Local energies for the quantum dimer model on a graph of twelve sites and 23 bonds

The bonds ⟨ij⟩ are 1–2, 1–3, 1–4, 2–4, 2–5, 3–4, 3–6, 4–5, 4–6, 4–7, 5–7, 5–8, 6–7, 6–9, 7–8, 7–9, 7–10, 8–10, 8–11, 9–10, 9–12, 10–11, 10–12. The states are the coverings of all sites by disjoint bonds. Each way of re-pairing two dimers has amplitude −t, and adds v to the energy of the covering that allows it. Enclose the lowest eigenvalue E₀ for
  (a) t = 2; v = 1
  (b) t = 3; v = −2
  (c) t = 1; v = −1

Bounds are rounded outwards (lower ones down, upper ones up). Percentages come from the rounded numbers as printed.

(a) No off-diagonal element is positive, so by Perron–Frobenius some ground state is nonnegative and has every symmetry. Up to the site permutation (2 3)(5 6)(8 9)(11 12), the amplitudes (with their weights) are ψ₁ on [1–2 3–4 5–7 6–9 8–11 10–12] (2), ψ₂ on [1–2 3–4 5–8 6–7 9–12 10–11] (2), ψ₃ on [1–2 3–6 4–5 7–8 9–12 10–11] (2), ψ₄ on [1–2 3–6 4–5 7–9 8–11 10–12] (2), ψ₅ on [1–2 3–6 4–5 7–10 8–11 9–12] (2), ψ₆ on [1–2 3–6 4–7 5–8 9–12 10–11] (2), ψ₇ on [1–4 2–5 3–6 7–8 9–12 10–11] (2), ψ₈ on [1–4 2–5 3–6 7–10 8–11 9–12] (1). The weight w counts the configurations that share an amplitude. H is symmetric for the squared norm Σ wψ², and ⟨H⟩ = Σ wψ(Hψ)/Σ wψ². On the amplitudes, H acts as
  (Hψ)₁ = ψ₁ − 2ψ₂
  (Hψ)₂ = −2ψ₁ + 2ψ₂ − 2ψ₆
  (Hψ)₃ = 3ψ₃ − 2ψ₅ − 2ψ₆ − 2ψ₇
  (Hψ)₄ = 2ψ₄ − 2ψ₅ − 2ψ₇
  (Hψ)₅ = −2ψ₃ − 2ψ₄ + 3ψ₅ − 2ψ₈
  (Hψ)₆ = −2ψ₂ − 2ψ₃ + 2ψ₆
  (Hψ)₇ = −2ψ₃ − 2ψ₄ + 3ψ₇ − 2ψ₈
  (Hψ)₈ = −4ψ₅ − 4ψ₇ + 4ψ₈
The row sums are −1, −2, −3, −2, −3, −2, −3, −4, so E₀ ≥ −4 (Gershgorin).

For any positive ψ, the lowest level is a weighted average of the entry-by-entry ratios Hψ/ψ, as the overlap of ψ with that nonnegative ground state shows. So the least ratio is a lower bound (Barta), while ⟨H⟩ is an upper bound. ψ = (1, 2, 5, 4, 5, 3, 5, 6) gives Hψ = (−3, −4, −11, −12, −15, −8, −15, −16), with ratios of about −3, −2, −2.2, −3, −3, −2.67, −3, −2.67. The least gives E₀ ≥ −3, and ⟨H⟩ = (−6 − 16 − 110 − 96 − 150 − 48 − 150 − 96)/(2 + 8 + 50 + 32 + 50 + 18 + 50 + 36) = −112/41 ≤ −2.7317.

ψ = (3, 5, 11, 10, 12, 7, 12, 14) gives Hψ = (−7, −10, −29, −28, −34, −18, −34, −40), with ratios of about −2.33, −2, −2.64, −2.8, −2.83, −2.57, −2.83, −2.86. The least gives E₀ ≥ −20/7 ≥ −2.8572, and ⟨H⟩ = (−42 − 100 − 638 − 560 − 816 − 252 − 816 − 560)/(18 + 50 + 242 + 200 + 288 + 98 + 288 + 196) = −946/345 ≤ −2.7420.

Hence −2.8572 ≤ E₀ ≤ −2.7420, a gap of 3.1% of the trial energy's depth below the best unsymmetrized configuration (at 1). Numerically (uncertified) E₀ ≈ −2.7599, so the lower bound has 84% of the slack.

(b) Now
  (Hψ)₁ = −2ψ₁ − 3ψ₂
  (Hψ)₂ = −3ψ₁ − 4ψ₂ − 3ψ₆
  (Hψ)₃ = −6ψ₃ − 3ψ₅ − 3ψ₆ − 3ψ₇
  (Hψ)₄ = −4ψ₄ − 3ψ₅ − 3ψ₇
  (Hψ)₅ = −3ψ₃ − 3ψ₄ − 6ψ₅ − 3ψ₈
  (Hψ)₆ = −3ψ₂ − 3ψ₃ − 4ψ₆
  (Hψ)₇ = −3ψ₃ − 3ψ₄ − 6ψ₇ − 3ψ₈
  (Hψ)₈ = −6ψ₅ − 6ψ₇ − 8ψ₈
The row sums are −5, −10, −15, −10, −15, −10, −15, −20, so E₀ ≥ −20.

ψ = (1, 1, 2, 1, 2, 1, 2, 3) gives Hψ = (−5, −10, −27, −16, −30, −13, −30, −48), with ratios −5, −10, −13.5, −16, −15, −13, −15, −16. The least gives E₀ ≥ −16, and ⟨H⟩ = (−10 − 20 − 108 − 32 − 120 − 26 − 120 − 144)/(2 + 2 + 8 + 2 + 8 + 2 + 8 + 9) = −580/41 ≤ −14.1463.

ψ = (1, 2, 7, 5, 9, 3, 9, 15) gives Hψ = (−8, −20, −105, −74, −135, −39, −135, −228), with ratios −8, −10, −15, −14.8, −15, −13, −15, −15.2. The least gives E₀ ≥ −76/5 = −15.2, and ⟨H⟩ = (−16 − 80 − 1470 − 740 − 2430 − 234 − 2430 − 3420)/(2 + 8 + 98 + 50 + 162 + 18 + 162 + 225) = −2164/145 ≤ −14.9241.

Hence −15.2 ≤ E₀ ≤ −14.9241, a gap of 4.0% of the trial energy's depth below the best unsymmetrized configuration (at −8). Numerically E₀ ≈ −14.9992, so the lower bound has 73% of the slack.

(c) Now
  (Hψ)₁ = −ψ₁ − ψ₂
  (Hψ)₂ = −ψ₁ − 2ψ₂ − ψ₆
  (Hψ)₃ = −3ψ₃ − ψ₅ − ψ₆ − ψ₇
  (Hψ)₄ = −2ψ₄ − ψ₅ − ψ₇
  (Hψ)₅ = −ψ₃ − ψ₄ − 3ψ₅ − ψ₈
  (Hψ)₆ = −ψ₂ − ψ₃ − 2ψ₆
  (Hψ)₇ = −ψ₃ − ψ₄ − 3ψ₇ − ψ₈
  (Hψ)₈ = −2ψ₅ − 2ψ₇ − 4ψ₈
The row sums are −2, −4, −6, −4, −6, −4, −6, −8, so E₀ ≥ −8.

ψ = (1, 1, 3, 2, 3, 1, 3, 5) gives Hψ = (−2, −4, −16, −10, −19, −6, −19, −32), with ratios of about −2, −4, −5.33, −5, −6.33, −6, −6.33, −6.4. The least gives E₀ ≥ −32/5 = −6.4, and ⟨H⟩ = (−4 − 8 − 96 − 40 − 114 − 12 − 114 − 160)/(2 + 2 + 18 + 8 + 18 + 2 + 18 + 25) = −548/93 ≤ −5.8924.

ψ = (1, 1, 6, 4, 8, 2, 8, 15) gives Hψ = (−2, −5, −36, −24, −49, −11, −49, −92), with ratios of about −2, −5, −6, −6, −6.125, −5.5, −6.125, −6.13. The least gives E₀ ≥ −92/15 ≥ −6.1334, and ⟨H⟩ = (−4 − 10 − 432 − 192 − 784 − 44 − 784 − 1380)/(2 + 2 + 72 + 32 + 128 + 8 + 128 + 225) = −1210/199 ≤ −6.0804.

Hence −6.1334 ≤ E₀ ≤ −6.0804, a gap of 2.5% of the trial energy's depth below the best unsymmetrized configuration (at −4). Numerically E₀ ≈ −6.0986, so the lower bound has 66% of the slack.